Model of an ion on its third red and first blue sidebands with a Stark term and a Kerr term: lowest level of a sector

A doublet (σz = ±1, σ₊ = σ₋† = |↑⟩⟨↓|) couples to an untruncated oscillator a. In units of a's quantum,
H = a†a + 0.1σz + 0.5σz a†a + 0.05a†²a² + 0.1(a³σ₊ + a†³σ₋) + (a†σ₊ + aσ₋).
Enclose the lowest energy E among the states that H connects to |0,↓⟩ (no quanta).

Bounds are rounded outwards (lower ones down, upper ones up). Gaps, misses and percentage errors come from the printed numbers.

a³σ₊ annihilates |0,↓⟩, and a†σ₊ and a†³σ₋ alternately generate |0,↓⟩, |1,↑⟩, |4,↓⟩, |5,↑⟩, |8,↓⟩, …. In this chain d(n) = ⟨n|H|n⟩ and β(n) = ⟨n−1|H|n⟩², counting sites from 0.
|4j,↓⟩: d(2j) = 4j − 0.1 − 0.5(4j) + 0.05(4j)(4j−1) = 0.8j² + 1.8j − 0.1, β(2j) = 0.01(4j)(4j−1)(4j−2).
|4j+1,↑⟩: d(2j+1) = (4j+1) + 0.1 + 0.5(4j+1) + 0.05(4j+1)(4j) = 0.8j² + 6.2j + 1.6, β(2j+1) = 4j+1.
Thus d = −0.1, 1.6, 2.5, 8.6, 6.7, 17.2, 12.5, 27.4, … and β = 0, 1, 0.24, 5, 3.36, 9, 13.2, 13, ….

For any weight q > 0, a link can lower the energy by at most qψ(n)² + (β/q)ψ(n−1)², by a completed square. So H ≥ diag R, with R(n) = d(n) − q(n) − β(n+1)/q(n+1) and q(0) = 0. The weights q(2j) = 0.05(4j)(4j−1) and q(2j+1) = 1.6(4j+1) give
R(2j) = 0.8j² + 1.8j − 0.1 − 0.05(4j)(4j−1) − 0.625 = 2j − 0.725,
R(2j+1) = 0.8j² + 6.2j + 1.6 − 1.6(4j+1) − 0.2(4j+2) = 0.8j² − j − 0.4.
So R = −0.725, −0.4, 1.275, −0.6, 3.275, … and E ≥ R(0) = −0.725.

Now keep sites 0 to 4 exact. For the tail, q(2j) = 0.05(4j)(4j−1) and q(2j+1) = 1.25(4j+1) give
R(2j) = 0.8j² + 1.8j − 0.1 − 0.05(4j)(4j−1) − 0.8 = 2j − 0.9,
R(2j+1) = 0.8j² + 6.2j + 1.6 − 1.25(4j+1) − 0.2(4j+2) = 0.8j² + 0.4j − 0.05.
Beyond site 4, R(n) ≥ R(5) = 3.95 ≥ x = −0.581, so there the pivots of H − x, eliminated inwards by p(n) = d(n) − x − β(n+1)/p(n+1), are at least q(n). From q(5) = 11.25, rounding down:
p(4): 7.281 − 9/11.25 → 6.481
p(3): 9.181 − 3.36/6.481 → 8.662
p(2): 3.081 − 5/8.662 → 2.503
p(1): 2.181 − 0.24/2.503 → 2.085
p(0): 0.481 − 1/2.085 → 0.001
All are positive, so E ≥ −0.581. The state ψ = (50, −24, 5, −1) has Σψ² = 3102 and Σdψ² = −250 + 921.6 + 62.5 + 8.6 = 742.7, and the links subtract 2(1200√1 + 120√0.24 + 5√5) ≥ 2539.9, so ⟨H⟩ ≤ (742.7 − 2539.9)/3102 ≤ −0.579.

The coupling lowers the level by S = d(0) − E ≈ 0.480. Each row is a separate certificate, whose pivots keep more digits than the worked ones.
last site kept | lower (pivots) | upper (chain cut there) | gap/S | time
1 | −0.643 | −0.562 | 0.17 | 5 ms
2 | −0.5817 | −0.5765 | 0.011 | 4 ms
3 | −0.58022 | −0.57962 | 0.0013 | 5 ms
4 | −0.579857 | −0.579829 | 5.8e-5 | 5 ms
5 | −0.5798483 | −0.5798460 | 4.8e-6 | 5 ms
6 | −0.579847175 | −0.579847100 | 1.6e-7 | 5 ms

The bound −0.725 misses by 30% of S, of which 52% is ⟨R⟩ − R(0) and 48% the dropped squares. Uncertified, ⟨a†a⟩ ≈ 0.217 and ⟨σz⟩ ≈ −0.628.

Second-order perturbation theory about site 0 gives −0.1 − 1/1.7 ≈ −0.688, which is too low by 23% of S. Fourth order adds (1/1.7²)(1/1.7 − 0.24/2.6) ≈ 0.172, and the sum, −0.516, is too high by 13% of S.

With the couplings scaled by λ, new round weights, and the miss and S taken from each row's upper bound:
λ | bound from the least R | E | its miss/S
0.25 | −0.1500 | [−0.1362, −0.1361] | 39%
0.5 | −0.3000 | [−0.2378, −0.2377] | 45%
1.5 | −1.600 | [−1.040, −1.039] | 60%
2 | −3.30 | [−1.63, −1.62] | 111%
3 | −10.10 | [−5.09, −5.08] | 101%